An organic radical with 3 nuclei, in a field

An electron spin 1/2 has H = 200 Sᶻ + Σ A S·I (model values, MHz) with 2 × ¹⁴N (I = 1, A = 8) and 1 × ¹H (I = 1/2, A = −60). Bound the lowest energy E at M = Sᶻ + Σ Iᶻ = 0 and 1.

Bounds are rounded outwards (lower ones down, upper ones up), and the pieces' minima and the coefficients in Hψ/ψ are rounded down. Gains and percentages come from the printed bounds.

A star of bonds has no sign problem, so by Perron–Frobenius each group's total spin K is maximal in the lowest state, K = (2, 1/2). Give each a piece A S·K + βSᶻ − μm, with m = Sᶻ + Kᶻ. These sum to H − μM if Σβ = 200 + μ, and then E ≥ μM + the sum of their minima. Their lower Breit–Rabi levels are −A/4 − μm − ½√(A²(K+½)² + 2Aβm + β²), or AK/2 ± β/2 − μm in the stretched states m = ±(K+½). With μ = 0, β = (200, 0) gives E ≥ −108.302 − 15.000 = −123.302 at every M.

Barta's bound is E ≥ min Hψ/ψ for any ψ > 0, with the off-diagonal elements made negative. View a group as 2K qubits with n up, and take ψ = Π zⁿ. To the diagonal energy, flip-flops add −Σ|A|z(2K − n)/2 with the electron up, and −Σ|A|n/(2z) with it down.

M = 0. The basis state Sᶻ = −1/2, Kᶻ = (1, −1/2) gives E ≤ −(200 + 8×1 + 60×1/2)/2 = −119. With μ = −3.98 the minima are:
  A = 8, β = 203.02, at m = 1/2: −2 + 1.99 − ½√(20² + 1624.16 + 203.02²) ≥ −103.983
  A = −60, β = −7, at m = −1 (stretched): −15 + 3.5 − 3.98 ≥ −15.480
So E ≥ −103.983 − 15.480 = −119.463. With z = (16.7, 1), Hψ/ψ is at least:
  electron up, Σn = 2: −190.2 + 70.8n₁, least at (1, 1): −119.4
  electron down, Σn = 3: −107 − 4.24n₁, least at (3, 0): −119.72
So E ≥ −119.72 by Barta. Diagonalizing 4 states certifies [−119.46159, −119.46158], with ⟨Kᶻ⟩ ≈ (1.00, −0.50).

M = 1. The basis state Sᶻ = −1/2, Kᶻ = (2, −1/2) gives E ≤ −(200 + 8×2 + 60×1/2)/2 = −123. With μ = −3.8 the minima are:
  A = 8, β = 203.2, at m = 3/2: −2 + 5.7 − ½√(20² + 4876.8 + 203.2²) ≥ −104.197
  A = −60, β = −7, at m = −1 (stretched): −15 + 3.5 − 3.8 ≥ −15.300
So E ≥ −104.197 − 15.300 − 3.8 = −123.297. With z = (26, 1), Hψ/ψ is at least:
  electron up, Σn = 3: −339 + 108n₁, least at (2, 1): −123
  electron down, Σn = 4: −107 − 4.154n₁, least at (4, 0): −123.616
So E ≥ −123.616 by Barta. Diagonalizing 4 states certifies [−123.29672, −123.29671], with ⟨Kᶻ⟩ ≈ (2.00, −0.50).

Each bound's distance from the upper end of E's enclosure, relative to that end's gain below the basis state. The last two bounds optimize a log ψ that is quadratic in the n's:
M | gain | pieces | Barta | quadratic, lower | quadratic, upper
0 | 0.46158 | 0.31% | 56% | −119.46159 (<0.01%) | −119.46158 (<0.01%)
1 | 0.29671 | 0.098% | 108% | −123.29672 (<0.01%) | −123.29671 (<0.01%)